A band-filling lower bound for the Hubbard model on the triangular bilayer at n = 1

Spin-½ electrons move on an infinite two-dimensional lattice with sites A and B in each cell. Each cell's bonds, with the far end's cell offset in brackets, are of two types:
  α: A–A(1,0), B–B(1,0), A–A(0,1), B–B(0,1), A–A(1,1), B–B(1,1), with t = 1
  β (between the layers): A–B, with t = 0.5
Each site has seven bonds.

  H = −Σ_bonds t T_ij + Σ_sites U d_i,

with T_ij = Σ_σ (c†_iσ c_jσ + h.c.), n_i = n_i↑ + n_i↓ and d_i = n_i↑ n_i↓. Here U = 1. There is n = 1 electron per site, and e is the ground-state energy per site. How well does Pauli's principle for the Hubbard operators bound e?

Bounds are rounded outwards (lower ones down, upper ones up). Gaps and percentages come from the printed numbers.

All sites are equivalent, so a ground state averaged over lattice symmetries and spin rotations has ⟨n_iσ⟩ = 1/2. Split c_σ into ξ_σ = c_σ(1 − n_−σ) and η_σ = c_σ n_−σ. Their mean anticommutators are 1/2 and 1/2, with no cross term. On a site Σ_σ η†η = 2d and ξ†η = 0, so for any μ and λ, H − μN is a quadratic form in (ξ, η). Each level ε of the hopping matrix gives it the block [[ε − μ, ε − λ], [ε − λ, ε − μ + 0.5]]. Since 0 ≤ A†A ≤ {A, A†} for any sum A of these operators, the matching block of occupations lies between 0 and diag(1/2, 1/2). Its least energy f is the sum of the negative eigenvalues of that diagonal matrix times the form's block. They solve E² − τE + D = 0, with τ the product's trace and D its determinant. With both spins,
  e ≥ μ + 2 avg f(ε),
where avg is the mean over the levels.

At wave vector k the levels solve ε² + (4 cos k₁ + 4 cos k₂ + 4 cos(k₁ + k₂))ε + 5.75 + 4 cos k₁ + 4 cos k₂ + 2 cos 2k₁ + 4 cos(k₁ + k₂) + 4 cos(k₁ − k₂) + 2 cos 2k₂ + 4 cos(2k₁ + k₂) + 4 cos(k₁ + 2k₂) + 2 cos(2k₁ + 2k₂) = 0. Let w sum the products of t over the walks of j steps from A to each site. By j:
    1: 1 on A(−1,−1), A(−1,0), A(0,−1), A(0,1), A(1,0), A(1,1); 0.5 on B. Σw² = 6.25.
    2: 6.25 on A; 2 on 12 sites; 1 on 12 sites. Σw² = 99.0625.
    3: 15.75 on 6 sites; 12 on A; 9.125 on B; 6 on 12 sites; 3 on 24 sites; 1.5 on 6 sites; 1 on 6 sites. Σw² ≈ 2383.1.
    4: 99.0625 on A; 63 on 6 sites; 51 on 6 sites; 35.5 on 6 sites; 30.5 on 6 sites; 24 on B; 16 on 12 sites; 12 on 18 sites; 6 on 18 sites; 4 on 12 sites; 2 on 6 sites; 1 on 6 sites. Σw² ≈ 69486.
The moment M_j = avg ε^j is (−1)^j w at the start, and M_2j = Σw². These and longer walks give M_1 = 0, M_2 = 6.25, M_3 = −12, M_4 = 99.0625, M_5 = −390, M_6 ≈ 2383.1, M_7 = −11996.25 and M_8 ≈ 69486. Numbers marked ≈ are rounded from exact fractions, which the later steps use.

A site's |t| add up to 6.5, so x = ε/6.5 lies in [−1, 1], and any polynomial p(x) ≤ f there gives a bound. It suffices that p ≤ 0, p ≤ τ and p² − τp + D ≥ 0, which exact root isolation confirms. The mean of x^j is M_j/6.5^j, shown rounded where it is long.
  μ = 0.2, λ = 0: τ = ε + 0.05, D = 0.025ε − 0.015, p = −4.216x² + 3.226x − 0.618, and 0.2 + 2(−0.618 − 4.216 × 25/169) gives e ≥ −2.2834.
  μ = 1.3, λ = 1: τ = ε − 1.05, D = −0.025ε + 0.01, p = −3.065x⁴ − 6.2x³ − 4.15x² + 5.473x − 1.135, and 1.3 + 2(−1.135 − 4.15 × 25/169 − 6.2 × (−0.043696) − 3.065 × 0.055495) gives e ≥ −1.9962.
  μ = 1.2, λ = 1: τ = ε − 0.95, D = 0.025ε − 0.04, p = 3.785x⁶ + 6.027x⁵ − 1.814x⁴ − 7.831x³ − 4.663x² + 5.542x − 1.048, and 1.2 + 2(−1.048 − 4.663 × 25/169 − 7.831 × (−0.043696) − 1.814 × 0.055495 + 6.027 × (−0.033612) + 3.785 × 0.031599) gives e ≥ −1.9586.
For the last, with each entry rounded from its exact value:
ε | τ | D | roots | f | p
−6.5 | −7.450 | −0.203 | −7.477, 0.027 | −7.477 | −7.478
−4.875 | −5.825 | −0.162 | −5.853, 0.028 | −5.853 | −5.854
−3.25 | −4.200 | −0.121 | −4.229, 0.029 | −4.229 | −4.248
−1.625 | −2.575 | −0.081 | −2.606, 0.031 | −2.606 | −2.615
0 | −0.950 | −0.040 | −0.990, 0.040 | −0.990 | −1.048
1.625 | 0.675 | 0.001 | 0.001, 0.674 | 0 | −0.077
3.25 | 2.300 | 0.041 | 0.018, 2.282 | 0 | −0.288
4.875 | 3.925 | 0.082 | 0.021, 3.904 | 0 | −1.288
6.5 | 5.550 | 0.123 | 0.022, 5.528 | 0 | −0.002

Upper bounds come from trial states. Uncorrelated sites, filled at random so as to minimize just the on-site terms, have energy 0. A Hartree–Fock state with no appreciable local spins and about equal densities on all sites gives e ≤ −1.7613. Separate strips holding 5/7 of the bonds, in matrix-product states of bond dimension 50, give e ≤ −1.2680. A gap is the distance from a lower bound to −1.7613, relative to the energy 1.7613 gained over the uncorrelated sites.

Higher degrees use longer walks:
highest degree allowed | μ | λ | lower bound | gap | seconds
2 | 0.2 | 0 | −2.2834 | 30% | 0.2
4 | 1.3 | 1 | −1.9962 | 13% | 0.2
6 | 1.2 | 1 | −1.9586 | 11% | 0.2
8 | 0.9 | 0.66 | −1.8580 | 5.5% | 0.3
12 | 0.94 | 0.68 | −1.8365 | 4.3% | 0.5
16 | 1.01 | 0.76 | −1.8174 | 3.2% | 0.6
24 | 0.98 | 0.73 | −1.8057 | 2.5% | 1

Bounding the two parts of H separately gives −2.0285 for the free band (at degree 24) and 0 for the on-site term, a gap of 15%. The table's last row closes 83% of that. With λ = μ, so that no multiple of ξ†η = 0 is added to H − μ Σ c†c, degree 24 gives −1.9138 in place of −1.8057.

Anderson's bound instead spreads one cell of H − μN over equivalent terms of an operator h on the sites A00 A01 B01 A02 A11 A12, numbered from 1, and takes its lowest level over all particle numbers. Sites are named by position, so B10 is site B of cell (1,0). The best weights, at μ = 1.35, round to
  h = −1.59(T_12 + T_24)/2 − 1.01(T_15 + T_46)/2 − 2.6(T_25 + T_26)/2 − 0.8 T_56 − 0.5 T_23 + 0.32(d_1 + d_4)/2 + 0.92 d_2 + 0.01 d_3 + 0.75(d_5 + d_6)/2 − 0.34(n_1 + n_4)/2 − 1.34 n_2 + 0.12 n_3 − 1.14(n_5 + n_6)/2.
With 0, 1, 2, … electrons the lowest levels are about 0.00, −3.62, −7.02, −7.50, −7.93, −7.991, −8.029, −7.91, −7.78, −7.02, −6.17, −4.91, −3.40. The proved minimum gives e ≥ [−8.0289 + 1.35 × 2]/2 ≥ −2.6645. A separate certificate, not shown, has less rounded coefficients, and its own minimum over all particle numbers gives −2.6644.
Below, n varies, and new upper bounds are from mean-field states.
n | separate parts | degree 24 | cluster | upper bound
1/4 | −1.2058 | −1.1939 | −1.6120 | −1.1834
1/2 | −1.8606 | −1.8078 | −2.5507 | −1.7865
3/4 | −2.0996 | −1.9768 | −2.7267 | −1.9439
1 | −2.0285 | −1.8057 | −2.6644 | −1.7613
The cluster never beats the degree-24 bound here.

Result: −1.8057 ≤ e ≤ −1.7613, a gap of 2.5%. The lower bound comes from band filling at degree 24, by a separate certificate that is not shown.